SU(3) electrons at fillings 1/3, 9/10 and 5/2 of the lowest Landau level, in an inversion layer

Electrons with three degenerate flavours on the infinite plane are confined to the lowest Landau level, with ν particles per flux quantum. Lengths are in magnetic lengths ℓ, and energies in e²/ℓ. The Coulomb law is averaged over a frozen Fang–Howard profile of density ∝ z² exp(−z/0.6). The pair potential v(r) has the transform v̂(k) = (2π/k)(8 + 5.4k + 1.08k²)/(8(1 + 0.6k)³). We bound ε, the least interaction energy per particle less the uniform mean field, over all flavour states, in this projected model.

Bounds are rounded outwards: lower ones and their terms down, and upper ones (the trial states' energies) up. Gaps and percentages come from the printed numbers.

The guiding centres Rⱼ have a structure factor s = ⟨|Σⱼ exp(ik·Rⱼ)|²⟩/N ≥ 0, averaged over angles and without the mean density's peak. Write x = k² and [f] = ∫s f exp(−x/2) dx. A particle has on average aₘ = 2ν − 2(−1)ᵐ + [Lₘ] ≥ 0 partners of relative angular momentum m, with Laguerre's Lₘ(x). Swapping a pair's flavours gives −(−1)ᵐ, so the SU(3) generators' structure factor, also nonnegative, has moments [Lₘ]′ = 16/3 − (4/3)aₘ for even m and −16/3 + (2/3)aₘ for odd m. Pairs of holes can't be negative in number either, so aₘ ≥ 16 − 24/ν for odd m and 8 − 12/ν for even m. With U = v̂/(4π), ε = ε₀ + [U]/2, where ε₀ = −½∫U exp(−x/2) dx = −0.35780, rounded down. Since s ≥ 0, any W ≤ U has [W] ≤ [U], and any Y ≥ 0 has [Y] ≥ 0. A certificate is a W whose moment the constraints bound from below. Interval arithmetic proves each inequality for all x > 0.

ν = 1/3.
W = 0.139L₀ + 0.026L₁ = 0.165 − 0.026x ≤ U

x | 0.5 | 1 | 2 | 3 | 4 | 7 | 10 | 15
U | 0.3781 | 0.2209 | 0.1245 | 0.0876 | 0.0679 | 0.0407 | 0.0292 | 0.0198
W | 0.1520 | 0.1390 | 0.1130 | 0.0870 | 0.0610 | −0.0170 | −0.0950 | −0.2250

So [W] = 0.226 − 0.33ν + 0.139a₀ + 0.026a₁, and ε ≥ −0.35780 + 0.05800 = −0.29980.

ν = 9/10.
W = 0.039L₀ + 0.0003L₃ = 0.0393 − 0.0009x + 0.0009x²/2 − 0.0003x³/6 ≤ U

x | 0.5 | 1 | 2 | 4 | 8.5 | 15
U | 0.3781 | 0.2209 | 0.1245 | 0.0679 | 0.0340 | 0.0198
W | 0.0390 | 0.0388 | 0.0389 | 0.0397 | 0.0335 | −0.0417

So [W] = 0.0774 − 0.0786ν + 0.039a₀ + 0.0003a₃, and ε ≥ −0.35780 + 0.00333 = −0.35447.

ν = 5/2.
W = 0.1131L₀ + 0.0151L₁ = 0.1282 − 0.0151x ≤ U

x | 0.5 | 1 | 2 | 4 | 7 | 10 | 15
U | 0.3781 | 0.2209 | 0.1245 | 0.0679 | 0.0407 | 0.0292 | 0.0198
W | 0.1207 | 0.1131 | 0.0980 | 0.0678 | 0.0225 | −0.0228 | −0.0983

So [W] = 0.01356 + 0.1131(a₀ − 16/5) + 0.0151(a₁ − 32/5), and ε ≥ −0.35780 + 0.00678 = −0.35102.

Upper bounds come from Hartree–Fock states with full flavours and one partly filled. Uniform occupation f of a flavour gives its particles fε₀.

State | ν = 1/3 | ν = 9/10 | ν = 5/2
uniform occupation | −0.1192 | −0.3220 | −0.3220
stripes | −0.2470 (period 4.5) | −0.3360 (period 7) | −0.3419 (period 4.2)
triangular Wigner crystal | −0.2675 | −0.3393 (of holes) | −0.3434
triangular crystal of 2-particle bubbles | −0.2452 | −0.3294 (of holes) | −0.3426

Optimized lower bounds follow, first from the pair constraints up to a given m, and last with one group of them left out.

Constraints | ν = 1/3 | ν = 9/10 | ν = 5/2 | Time
s ≥ 0 alone | −0.3578 | −0.3578 | −0.3578 | –
m ≤ 1 | −0.2994 | −0.3563 | −0.3511 | 0.05 s
m ≤ 3 | −0.2933 | −0.3545 | −0.3511 | 0.05 s
m ≤ 5 | −0.2933 | −0.3544 | −0.3511 | 0.06 s
m ≤ 7 | −0.2933 | −0.3544 | −0.3511 | 0.08 s
m ≤ 11 | −0.2932 | −0.3544 | −0.3510 | 0.1 s
m ≤ 15 | −0.2931 | −0.3544 | −0.3510 | 0.2 s
m ≤ 19 | −0.2931 | −0.3544 | −0.3510 | 0.2 s
m ≤ 19 without aₘ ≥ 0 | −0.3578 | −0.3578 | −0.3510 | –
m ≤ 19 without the flavour channel | −0.2931 | −0.3544 | −0.3510 | –
m ≤ 19 without hole pairs | – | – | −0.3578 | –

With gaps relative to the best trial energy:
At ν = 1/3, −0.2931 ≤ ε ≤ −0.2675 (9.6%); at maximal polarization, the pair constraints of the one partly filled flavour give ε ≥ −0.2924.
At ν = 9/10, −0.3544 ≤ ε ≤ −0.3393 (4.5%); at maximal polarization, the pair constraints of the one partly filled flavour give ε ≥ −0.3399.
At ν = 5/2, −0.3510 ≤ ε ≤ −0.3434 (2.2%); at maximal polarization, the pair constraints of the one partly filled flavour give ε ≥ −0.3506.

The first amplitudes at the relaxations' optima are uncertified, and 0 means under 0.0005.

m | 0 | 1 | 2 | 3 | 4 | 5 | 6 | 7
pseudopotential Vₘ | 0.571 | 0.377 | 0.301 | 0.258 | 0.229 | 0.208 | 0.192 | 0.179
ν = 1/3: aₘ with pair constraints | 0 | 0 | 0 | 0 | 0.49 | 5.36 | 0.12 | 0
in the best trial state | 0 | 0.28 | 0 | 1.40 | 0 | 2.08 | 0 | 1.52
ν = 9/10: aₘ with pair constraints | 0 | 2.34 | 3.65 | 0 | 0 | 2.91 | 5.15 | 1.24
in the best trial state | 0 | 3.56 | 0 | 3.56 | 0 | 3.56 | 0 | 3.56
ν = 5/2: aₘ with pair constraints | 3.20 | 6.40 | 3.24 | 7.34 | 3.41 | 6.40 | 3.20 | 6.40